Density-matrix bounds for H₂CCPH as the C1–C2 bond stretches, (8e, 7o)

The model geometry is Cs, with these bond lengths in Å: C1–C2 1.31; C2–P 1.64; C1–H1, C1–H2 1.09; P–H3 1.39. Angles: C1–C2–P 180°, H1–C1–C2 121°, H3–P–C2 99°. Dihedral: H1–C1–P–H3 −92°. From there C1–C2 is set to r = 1.31, 1.6, 1.9, 2.2, 2.6 and 3.3 Å, the pieces moving rigidly. At each point H is the Coulomb Hamiltonian of 8 electrons in the 7 natural orbitals of a ¹A′ CASSCF/cc-pVDZ solution, with 11 inner orbitals (9 a′, 2 a″) kept full. This finite model is defined by its integrals in double precision, and its lower bounds say nothing about the continuum.

Orbitals at 1.31 Å (Cs labels; main atomic weights):
1 (a′): σ(C2–P); P 3p 48%, C2 2p 30%
2 (a′): σ(C1–C2); C1 2p 39%, C2 2s 28%, C2 2p 20%
3 (a′): π(C1–C2); C1 2p 50%, C2 2p 49%
4 (a″): π(C2–P); P 3p 54%, C2 2p 43%
5 (a″): π*(C2–P); C2 2p 52%, P 3p 45%
6 (a′): π*(C1–C2); C1 2p 49%, C2 2p 48%
7 (a′): σ*(C1–C2); C2 2s 38%, C1 2p 24%, C1 2s 20%

E(r) is H's lowest singlet eigenvalue, in millihartree (mEh) from −418.145 hartree. The correlation energy will mean its depth below the restricted Hartree–Fock solution of H that is reached from Φ, the closed-shell determinant of these orbitals with most weight in that state. How do the lower bounds hold up along this path, and do MP2 or coupled cluster fall below them?

Energy bounds are rounded outwards (lower ones down, upper ones up), and MP2, CCSD and CCSD(T) energies towards E. The bounds' gaps, and the percentages that follow, come from the printed numbers.

⟨H⟩ is linear in the one- and two-electron density matrices (the moments), so its minimum under conditions that every state obeys is a lower bound, here certified in interval arithmetic. The minimizing moments are called the optimum. With annihilators a, occupations n = a†a and their total N, ⟨B†B⟩ ≥ 0 for any linear combination B of monomials aa (D), a†a† (Q) or a†a (G). For aaa (T1) or a†aa (T2), the three-electron terms cancel in ⟨B†B + BB†⟩ ≥ 0. The moments are spin-invariant, and obey the sum rules ⟨X(N − 8)⟩ = ⟨XS_z⟩ = 0 for X = 1 or a†a.

Full CI gives the trial state Ψ (¹A′), which is numerically exact, so the gaps below are the lower bounds' own slack.
r | natural occupations | weight of Φ | correlation energy | E ≤
1.31 Å | 2.00 1.98 1.93 1.91 0.10 0.07 0.02 | 0.91 | 87.2 | −86.912
1.6 Å | 1.99 1.96 1.90 1.85 0.16 0.11 0.04 | 0.85 | 120 | −43.201
1.9 Å | 1.99 1.92 1.89 1.70 0.31 0.12 0.09 | 0.76 | 159 | 38.990
2.2 Å | 1.99 1.87 1.82 1.49 0.51 0.19 0.13 | 0.63 | 197 | 103.031
2.6 Å | 1.98 1.86 1.57 1.22 0.78 0.44 0.15 | 0.42 | 168 | 148.325
3.3 Å | 1.98 1.84 1.21 1.05 0.95 0.80 0.16 | 0.23 | 107 | 167.703

Lower bounds, with each gap as a share of the correlation energy:
r | DQ | DQG | DQG+T1 | DQG+T1+T2
1.31 Å | −294 (237%) | −96.59 (11%) | −90.81 (4.5%) | −87.195 (0.32%)
1.6 Å | −380 (281%) | −55.26 (10%) | −48.27 (4.2%) | −43.878 (0.56%)
1.9 Å | −448 (306%) | 23.45 (9.8%) | 32.36 (4.2%) | 37.721 (0.80%)
2.2 Å | −573 (343%) | 85.96 (8.7%) | 95.63 (3.8%) | 101.384 (0.84%)
2.6 Å | −677 (491%) | 131.31 (10%) | 142.08 (3.7%) | 146.873 (0.86%)
3.3 Å | −780 (886%) | 155.53 (11%) | 164.61 (2.9%) | 166.964 (0.69%)
mean seconds | 0.1 | 0.2 | 0.4 | 2.6

Next is the DQG optimum, uncertified. An eigenvalue is the least value of a condition's mean square over B with coefficients of norm 1 (– if above −10⁻⁵).
r | DQG gap | largest difference from Ψ's occupations | T1 eigenvalue | T2 eigenvalue | gap closed by T1
1.31 Å | 9.678 | 0.011 | −0.0078 | −0.014 | 60%
1.6 Å | 12.059 | 0.018 | −0.012 | −0.021 | 58%
1.9 Å | 15.54 | 0.017 | −0.018 | −0.029 | 57%
2.2 Å | 17.071 | 0.040 | −0.031 | −0.037 | 57%
2.6 Å | 17.015 | 0.053 | −0.038 | −0.059 | 63%
3.3 Å | 12.173 | 0.091 | −0.053 | −0.082 | 75%

At 1.31 Å, Ψ has the leading weights |2222000⟩ 0.908, |2220200⟩ 0.042, |2202020⟩ 0.027 (digits are occupations of that point's natural orbitals, in order). The DQG optimum violates T2, for example on orbitals 3 [π(C1–C2)], 4 [π(C2–P)], 5 [π*(C2–P)] and 6 [π*(C1–C2)]. Take B₁ = a†₆↓a₅↑a₃↑ and B₂ = a†₅↓a₅↑a₄↑ (braces are anticommutators).
rounded mean of | Ψ | DQG
{B₁†, B₁} = n₃↑n₅↑(1−n₆↓) + (1−n₃↑)(1−n₅↑)n₆↓ = n₆↓ + n₃↑n₅↑ − n₃↑n₆↓ − n₅↑n₆↓ | 0.072 | 0.068
{B₂†, B₂} = n₄↑n₅↑(1−n₅↓) + (1−n₄↑)(1−n₅↑)n₅↓ | 0.003 | 0.000
{B₁†, B₂} = −[n₅↑ + (1−n₅↑)]a†₃↑a†₅↓a₆↓a₄↑ = −a†₃↑a†₅↓a₆↓a₄↑ | −0.011 | −0.020
In the last column B₂ has a mean square of about zero, which by Cauchy–Schwarz leaves no room for such a cross term. For B = B₁ + 3B₂, ⟨B†B + BB†⟩ = 0.068 + 9×0.000 − 6×0.020 = −0.052, against 0.033 in Ψ. Alone, this 2×2 block gives E ≥ −96.23, closing 3.7% of the gap.

That optimum also violates T1, for example on orbitals 2 [σ(C1–C2)], 4 [π(C2–P)] and 5 [π*(C2–P)]. Take B₁ = a₅↑a₂↓a₂↑ and B₂ = a₅↑a₄↓a₄↑.
rounded mean of | Ψ | DQG
{B₁†, B₁} = n₂↑n₂↓n₅↑ + (1−n₂↑)(1−n₂↓)(1−n₅↑) = 1 − n₂↑ − n₂↓ − n₅↑ + n₂↑n₂↓ + n₂↑n₅↑ + n₂↓n₅↑ | 0.0486 | 0.0404
{B₂†, B₂} = n₄↑n₄↓n₅↑ + (1−n₄↑)(1−n₄↓)(1−n₅↑) | 0.0012 | −0.0008
{B₁†, B₂} = [n₅↑ + (1−n₅↑)]a†₂↑a†₂↓a₄↓a₄↑ = a†₂↑a†₂↓a₄↓a₄↑ | 0.0038 | 0.0102
The last column's −0.0008 for B₂ is already impossible, and the cross term makes it worse. For B = B₁ − 3B₂, ⟨B†B + BB†⟩ = 0.0404 − 9×0.0008 − 6×0.0102 = −0.0280, against 0.0366 in Ψ. Alone, this 2×2 block gives E ≥ −96.38, closing 2.2% of the gap.

At 2.2 Å, where the DQG gap is largest in mEh, Ψ has the leading weights |2222000⟩ 0.626, |2220200⟩ 0.183, |2211110⟩ 0.054. The DQG optimum violates T2, for example on orbitals 2 [π(C2–P)], 4 [π(C1–C2)] and 7 [π*(C2–P)]. For B = a†₄↓a₇↑a₂↑, {B†, B} = n₂↑(1−n₄↓)n₇↑ + (1−n₂↑)n₄↓(1−n₇↑) = n₄↓ − n₂↑n₄↓ + n₂↑n₇↑ − n₄↓n₇↑ has the mean 0.004 in Ψ, but −0.013 in that optimum. Alone, this inequality gives E ≥ 86.28, closing 1.9% of the gap.

That optimum also violates T1, for example on orbitals 3 [σ(C1–C2)], 4 [π(C1–C2)] and 6 [σ*(C1–C2)]. For B = a₆↓a₄↑a₃↑, {B†, B} = n₃↑n₄↑n₆↓ + (1−n₃↑)(1−n₄↑)(1−n₆↓) = 1 − n₃↑ − n₄↑ − n₆↓ + n₃↑n₄↑ + n₃↑n₆↓ + n₄↑n₆↓ has the mean 0.005 in Ψ, but −0.009 in that optimum. Alone, this inequality gives E ≥ 86.13, closing 1.0% of the gap.

At 3.3 Å, Ψ has the leading weights |2222000⟩ 0.234, |2211110⟩ 0.205, |2220200⟩ 0.202. The DQG optimum violates T1, for example on orbitals 3 [σ(C1–C2)], 4 [π(C1–C2)], 5 [π*(C1–C2)] and 6 [σ*(C1–C2)]. Take B₁ = a₄↓a₄↑a₃↑ and B₂ = a₆↓a₅↑a₄↑.
rounded mean of | Ψ | DQG
{B₁†, B₁} = n₃↑n₄↑n₄↓ + (1−n₃↑)(1−n₄↑)(1−n₄↓) = 1 − n₃↑ − n₄↑ − n₄↓ + n₃↑n₄↑ + n₃↑n₄↓ + n₄↑n₄↓ | 0.389 | 0.467
{B₂†, B₂} = n₄↑n₅↑n₆↓ + (1−n₄↑)(1−n₅↑)(1−n₆↓) | 0.154 | 0.040
{B₁†, B₂} = −[n₄↑ + (1−n₄↑)]a†₃↑a†₄↓a₆↓a₅↑ = −a†₃↑a†₄↓a₆↓a₅↑ | 0.238 | 0.178
In the last column the cross term's size exceeds the Cauchy–Schwarz limit √(0.467×0.040) = 0.137. For B = B₁ − 2B₂, ⟨B†B + BB†⟩ = 0.467 + 4×0.040 − 4×0.178 = −0.085, against 0.053 in Ψ. Alone, this 2×2 block, the better of two tried, gives E ≥ 155.59, closing 0.5% of the gap.

MP2, CCSD (iterated from the CISD amplitudes) and CCSD(T) are floating-point values for the same H, on the restricted Hartree–Fock solution that Φ relaxes to. A value below a lower bound is marked with the first rung that shows it. A – means that the method was not run, the reference being too poor, or did not converge. Unmarked values lie above E.
r | HOMO–LUMO gap (hartree) | MP2 | CCSD | CCSD(T)
1.31 Å | 0.51 | −60.7 | −86.50 | −86.71
1.6 Å | 0.48 | −10.2 | −42.11 | −42.51
1.9 Å | 0.37 | 81.2 | 41.9 | 40.19
2.2 Å | 0.31 | 198.6 | 113.5 | 87.3 < DQG+T1
2.6 Å | 0.36 | 286.2 | – | –
3.3 Å | 0.40 | 245.7 | – | –
CCSD(T) is below this H's exact energy at 2.2 Å, by at least 101.384 − 87.3 = 14.084 mEh (7.1% of the correlation energy).

One point's lower bound and another's upper bound enclose E(3.3 Å) − E(1.31 Å), which the trial energies put at 254.615.
conditions | at least | at most | width over that
DQG | 155.53 − (−86.912) = 242.442 | 167.703 − (−96.59) = 264.293 | 8.6%
DQG+T1 | 164.61 − (−86.912) = 251.522 | 167.703 − (−90.81) = 258.513 | 2.7%
DQG+T1+T2 | 166.964 − (−86.912) = 253.876 | 167.703 − (−87.195) = 254.898 | 0.40%
DQG proves that 1.31 Å is the lowest of these points in this orbital space, whereas DQ cannot rule out 1.6 Å, 1.9 Å, 2.2 Å, 2.6 Å or 3.3 Å.